Testing a local energy with a kink for a quartic-plus-sextic potential on the line

A particle on the line has H = −d²/dx² + V with V = x⁶ − 2x⁴ (ħ²/2m = 1). E₀ is its lowest energy. It is claimed that ξ = exp(|x| − 17x²/32 − 5|x|³/48) has Hξ/ξ ≥ C = 1/16 for x ≠ 0, and hence that E₀ ≥ C. Check the argument and its conclusion.

Bounds are rounded outwards (lower ones down, upper ones up). Gaps and percentages come from the rounded numbers as printed.

The ground state has no node, so work among even states. By symmetry all formulas are written for x > 0.

With W = −ξ′/ξ = 5x²/16 + 17x/16 − 1 and U = V + W′ − W²,
  W′ = 5x/8 + 17/16 and W² = 25x⁴/256 + 85x³/128 + 129x²/256 − 17x/8 + 1
  U = x⁶ − 537x⁴/256 − 85x³/128 − 129x²/256 + 11x/4 + 1/16
  U − 1/16 = x²(x − 5/4)²(x² + 5x/2 + 663/256) + (975/512)x(x − 6/5)² + 81x²/4096 + x/128 ≥ 0
so the premise is right. But W jumps from 1 to −1 at the origin, which adds −2δ(x) to U. The argument proves only H + 2δ(x) ≥ 1/16.

For real W(x), integrating ‖ψ′ + Wψ‖² by parts gives H = A†A + U, with A = d/dx + W and U = V + W′ − W² (W(0) = 0 leaves no boundary term). As A†A ≥ 0, E₀ ≥ inf U, and a number lies under U if the difference can be written with no negative term. With W = kx³ + bx² + ax, U = (1 − k²)x⁶ − 2bkx⁵ − (2ak + b² + 2)x⁴ − 2abx³ + (3k − a²)x² + 2bx + a, and inf U is largest near a = 0.549, b = −0.829 and k = 1.00. For W = x³ − 5x²/6 + x/2,
  W′ = 3x² − 5x/3 + 1/2 and W² = x⁶ − 5x⁵/3 + 61x⁴/36 − 5x³/6 + x²/4
  U = 5x⁵/3 − 133x⁴/36 + 5x³/6 + 11x²/4 − 5x/3 + 1/2
  U − 7/30 = (x − 1/3)²[(x − 4/3)²(5x/3 + 143/144) + (125/144)(x − 4/5)²] + 32/3645 ≥ 0
so E₀ ≥ 7/30 > 0.233. That exceeds C, so the conclusion happens to be true.

Upper bound. The mean energy of any trial state is at least E₀. The state ψ = e^(−ax²/2) has ⟨xⁿ⁺²⟩/⟨xⁿ⟩ = (n + 1)/(2a), and kinetic energy a/2. So ⟨H⟩ = a/2 + 15/(8a³) − 3/(2a²), which has a minimum near a = 1.34, and a = 3/2 gives E₀ ≤ 3/4 + 5/9 − 2/3 = 23/36 < 0.639.

A more flexible state does better. Take ψ = (1 + x²)φ with φ = e^(−x²), so that ψ′/φ = −2x³. Averaging over the normalized φ², ⟨xⁿ⁺²⟩/⟨xⁿ⟩ = (n + 1)/4, so ⟨x²⟩ = 1/4, ⟨x⁴⟩ = 3/16, ⟨x⁶⟩ = 15/64 and ⟨x¹⁰⟩ = 945/1024. Then
  norm = ⟨x⁴ + 2x² + 1⟩ = 3/16 + 1/2 + 1 = 27/16
  kinetic = ⟨4x⁶⟩ = 15/16
  potential = ⟨x¹⁰ − 3x⁶ − 2x⁴⟩ = 945/1024 − 45/64 − 3/8 = −159/1024
and E₀ ≤ (15/16 − 159/1024)/(27/16) = 89/192 < 0.464.

So 0.233 ≤ E₀ ≤ 0.464, a gap of 15% of the zero-point energy (1.57). Numerically (uncertified) E₀ ≈ 0.3853. On the same scale the lower bound misses it by 9.7%, and the upper bounds 0.639 and 0.464 by 16% and 5.0%. C = 0.0625 lies below the numerical E₀ by 21% of that scale.